The mixture A₄B₃C₂ in a three-dimensional trap, with Gaussian forces

Four bosons A of mass 3, three bosons B of mass 1 and two bosons C of mass 4 move in ℝ³, each with p²/2m + ½mx² (ħ = ω = 1). A pair at distance r has V = 0.5 exp(−r²) for AA, V = exp(−r²) for AB, V = exp(−r²) for AC, V = 0.5 exp(−r²) for BB, V = exp(−r²) for BC and V = −exp(−r²) for CC. E is the ground-state energy.

Bounds, including those on the pairs' levels, are rounded outwards (lower ones down, upper ones up). The gap and percentages come from the printed numbers.

The total mass is 12 + 3 + 8 = 23. Post's identity makes H − 3/2 a sum of pair terms ½wp² + ½kr² + V, with k = mm′/23 and w = (m + m′)²/(23mm′). Bazley's projection certifies their levels.
pair | number | k | w | √(wk) | first order | level ≥
AA | 6 | 9/23 | 4/23 | 0.26087 | 0.3913 + 0.2324 | 0.5946
AB | 12 | 3/23 | 16/69 | 0.1739 | 0.2609 + 0.2806 | 0.4326
AC | 8 | 12/23 | 49/276 | 0.3043 | 0.4565 + 0.5019 | 0.8576
BB | 3 | 1/23 | 4/23 | 0.08696 | 0.1304 + 0.0962 | 0.1901
BC | 6 | 4/23 | 25/92 | 0.2174 | 0.3261 + 0.2963 | 0.5246
CC | 1 | 16/23 | 4/23 | 0.3478 | 0.5217 − 0.5443 | −0.0864
So E ≥ 1.5 + 6 × 0.5946 + 12 × 0.4326 + 8 × 0.8576 + 3 × 0.1901 + 6 × 0.5246 − 0.0864 = 20.7511.

The internal kinetic energy of A₄, B₃ and C₂ can be reshared, since any normalized mix of pᵢ − P/N, pⱼ − P′/N′ and two species' relative momentum is conjugate to r, with P and P′ their total momenta. A share s from N bosons of total mass M gives like pairs w = 4s/M, and n unlike pairs √w = Σ√(s(N − 1)²/Mn) + √((M + M′)²/23MM′n). A gives 0.61 (was 12/23) to AA, 0.141 (was 3/23) to AB and 0.249 (was 8/23) to AC; B gives 0.52 (was 12/23) to AB, 0.151 (was 3/23) to BB and 0.329 (was 8/23) to BC; C gives 0.188 (was 12/23) to AC, 0.067 (was 3/23) to BC and 0.745 (was 8/23) to CC (0.64 s to optimize).
pair | w, rounded down | √(wk) | first order | level ≥
AA | 0.61 × 1/3 ≥ 0.20333 | 0.28207 | 0.4231 + 0.2215 | 0.6178
AB | [√(0.141 × 1/16) + √(0.52 × 1/9) + √(25/1104)]² ≥ 0.23496 | 0.17506 | 0.2626 + 0.2790 | 0.4338
AC | [√(0.249 × 3/32) + √(0.188 × 1/64) + √(25/1104)]² ≥ 0.12778 | 0.2582 | 0.3873 + 0.5471 | 0.8162
BB | 0.151 × 4/3 ≥ 0.20133 | 0.09356 | 0.1403 + 0.0894 | 0.1977
BC | [√(0.329 × 2/9) + √(0.067 × 1/48) + √(121/3312)]² ≥ 0.24889 | 0.20805 | 0.3121 + 0.3072 | 0.5148
CC | 0.745 × 1/2 ≥ 0.37250 | 0.50905 | 0.7636 − 0.4388 | 0.2718
Now E ≥ 1.5 + 6 × 0.6178 + 12 × 0.4338 + 8 × 0.8162 + 3 × 0.1977 + 6 × 0.5148 + 0.2718 = 20.8957.

From above take exp(−½Σar²), with a = 0.3 for AA, 0.066 for AB, 0.26 for AC, 0.031 for BB, 0.1 for BC and 1.2 for CC. A pair has ⟨r²⟩ = (3/2)R and ⟨exp(−r²)⟩ = (1 + R)^(−3/2), where R is its resistance in a network of conductances a. Modes within A have stiffness 4 × 0.3 + 3 × 0.066 + 2 × 0.26 = 1.918, within B have stiffness 4 × 0.066 + 3 × 0.031 + 2 × 0.1 = 0.557 and within C have stiffness 4 × 0.26 + 3 × 0.1 + 2 × 1.2 = 3.74. Energies are rounded up.
pair | R | (3/4)a(1/m + 1/m′) | (3/4)kR | ⟨V⟩ | all such pairs
AA | 2/1.918 ≈ 1.043 | 0.1500 | 0.3061 | 0.1713 | 3.7644
AB | (3/4)/1.918 + (2/3)/0.557 + 1/1.258 ≈ 2.383 | 0.0660 | 0.2332 | 0.1608 | 5.5200
AC | (3/4)/1.918 + (1/2)/3.74 + 1/2.4214 ≈ 0.9377 | 0.1138 | 0.3670 | 0.3708 | 6.8128
BB | 2/0.557 ≈ 3.591 | 0.0465 | 0.1171 | 0.0509 | 0.6435
BC | (2/3)/0.557 + (1/2)/3.74 + 1/1.1736 ≈ 2.1827 | 0.0938 | 0.2847 | 0.1762 | 3.3282
CC | 2/3.74 ≈ 0.5348 | 0.4500 | 0.2791 | −0.5259 | 0.2032
With the centre of mass, E ≤ 21.7721.

So 20.8957 ≤ E ≤ 21.7721. The gap 0.8764 is 11% of the trial state's Σ|⟨V⟩| = 7.66, and resharing closed 14% of Post's. Gaussians of the unrounded widths overshoot the reshared levels by totals of 0.0351 for AA, 0.4098 for AB, 0.1904 for AC, 0.0371 for BB, 0.1897 for BC and 0.0038 for CC, leaving 0.0105 for the trial state's extra kinetic energy and rounding. Repulsion wins, as E is above the free 13.5.

Changing only AB gives:
V for AB | A's share to AB | Post | reshared | upper
−exp(−r²) | 0.618 | 13.703 | 15.048 | 16.287
0.5 exp(−r²) | 0.152 | 19.991 | 20.138 | 20.720
2 exp(−r²) | 0.163 | 21.575 | 21.725 | 23.505